Ground-state bootstrap of two coupled Kerr oscillators

Bosonic modes a and b have, with no cut-off on the number of quanta,
  H = a†²a² + a†a + b†²b² + b†b − 2(a†²b + b†a²) − 2(a†b† + ab).
Bound its lowest eigenvalue E₀ on both sides.

Bounds, including derived ones, are rounded outwards (lower ones down, upper ones up). Widths and growth factors come from the printed numbers, and keep two significant digits.

H conserves a†a − b†b modulo 3. Means are taken in a ground state, averaged over all phase rotations that fix H and complex conjugation, so they are real. The equations of motion are
  [a, H] = 2a†a² − 4a†b + a − 2b†
  [b, H] = 2b†b² − 2a² − 2a† + b
Stationarity, ⟨[O, H]⟩ = 0, gives
  O = ab: 2⟨a†a²b⟩ + 2⟨b†ab²⟩ − 2⟨a³⟩ − 4⟨b†²a⟩ − 2⟨a†a⟩ + 2⟨ab⟩ − 2⟨b†b⟩ − 2 = 0
  O = b†a²: 4⟨a†b†a³⟩ − 2⟨b†²a²b⟩ + 2⟨a†²a²⟩ − 8⟨a†b†ab⟩ + 2⟨a³⟩ + 3⟨b†a²⟩ − 4⟨b†²a⟩ − 4⟨b†b⟩ = 0
No operator lowers the ground energy, so ⟨O†[H, O]⟩ ≥ 0:
  O = a: −2⟨a†²a²⟩ + 4⟨b†a²⟩ − ⟨a†a⟩ + 2⟨ab⟩ ≥ 0
  O = a†: 2⟨a†²a²⟩ − 4⟨b†a²⟩ + 5⟨a†a⟩ − 2⟨ab⟩ + 1 ≥ 0
  O = b: −2⟨b†²b²⟩ + 2⟨b†a²⟩ + 2⟨ab⟩ − ⟨b†b⟩ ≥ 0
  O = b†: 2⟨b†²b²⟩ − 2⟨b†a²⟩ − 2⟨ab⟩ + 5⟨b†b⟩ + 1 ≥ 0
  O = a†a: 8⟨b†a²⟩ + 2⟨ab⟩ ≥ 0
  O = a†b: 2⟨a†²b†a²b⟩ − 2⟨a†b†²ab²⟩ + 2⟨a†b†a³⟩ − 4⟨b†²a²b⟩ + 2⟨a†a²b⟩ + 4⟨a†b†ab⟩ − 2⟨b†ab²⟩ − 2⟨b†²b²⟩ + 2⟨b†a²⟩ + 4⟨ab⟩ ≥ 0

For a short certificate, H equals −12.5 + Σ v†Gv, where the positive pivots of G's Gaussian elimination show that it is a sum of squares:
  v = (ab, b†b, a†a, a†b†, 1), G = [0.4024, 0.2402, −0.04938, 0, −2.097; 0.2402, 1, −0.23731, −0.2402, −2.21361; −0.04938, −0.23731, 0.08049, 0.04938, 0.423645; 0, −0.2402, 0.04938, 0.07222, 0.28782; −2.097, −2.21361, 0.423645, 0.28782, 12.42778], pivots ≈ 0.40, 0.86, 0.024, 0.0016, 0.20
    v†Gv = 0.08049a†²a² + b†²b² + a†a − 2(a†b† + ab) − 3.355b†b + 12.5
  v = (a², b), G = [0.91951, −2; −2, 4.355], pivots ≈ 0.92, 0.0049
    v†Gv = 0.91951a†²a² − 2(a†²b + b†a²) + 4.355b†b
So E₀ ≥ −12.5.

By themselves, squares O†O with O above degree 2 add nothing, since their leading terms can't cancel. They count in the rows that impose both ⟨O†O⟩ ≥ 0 and ⟨O†[H, O]⟩ ≥ 0. The table has the least and greatest ⟨H⟩ that the constraints allow, for all O up to a degree, from exactly checked semidefinite duals. The width between them is relative to 0.759, the best upper bound's gain over the best coherent state, whose energy is about −9.615.

constraints | free moments | lower | upper | width | seconds
squares only | 13 | −12.090 | none | — | 0.04
both, degree 2 | 21 | −12.090 | −1.993 | 13 | 0.09
both, degree 3 | 51 | −10.438 | −9.016 | 1.9 | 0.4
both, degree 4 | 92 | −10.3760 | −10.360 | 0.021 | 2
both, degree 5 | 142 | −10.3743515 | −10.3701 | 0.0056 | 17
both, degree 6 | 225 | −10.374346670 | −10.3707 | 0.0048 | 97

A trial state with 30 oscillator states a mode gives E₀ ≤ −10.374346669. With constraints left out at degree 4, each bound's distance from the opposite end of the best interval, [−10.374346670, −10.374346669], grows by the factor in brackets:

restriction | lower | upper
O above degree 2 only annihilates | −10.942 (×340) | −6.149 (×290)
O above degree 2 has at most one creation operator | −10.398 (×14) | −10.132 (×17)
no O above degree 2 mixes modes | −10.499 (×75) | −5.833 (×320)
⟨O†[H, O]⟩ ≥ 0 only to degree 3, stationarity kept | −10.3780 (×2.2) | −10.340 (×2.4)
⟨O†O⟩ only to degree 3 | −10.395 (×12) | −10.129 (×17)

With ⟨H⟩ at most the trial state's energy, the constraints bound other means, beside uncertified values.

mean of | certified at degree 4 | an optimum with squares only
a†a | [3.8518, 3.8580] | 3.70
b†b | [3.0581, 3.0661] | 3.16
a†²a² | [14.675, 14.706] | 15.23
a†b† + ab | [6.7748, 6.7798] | 7.32
a†b†ab | [11.769, 11.786] | 13.82

The best coherent state, rounded to a = 1.9 and b = 1.7, gives E₀ ≤ −9.583. The ratio ⟨a†²a²⟩/⟨a†a⟩² is in [0.9859, 0.9913], so the number distribution is narrower than Poisson's.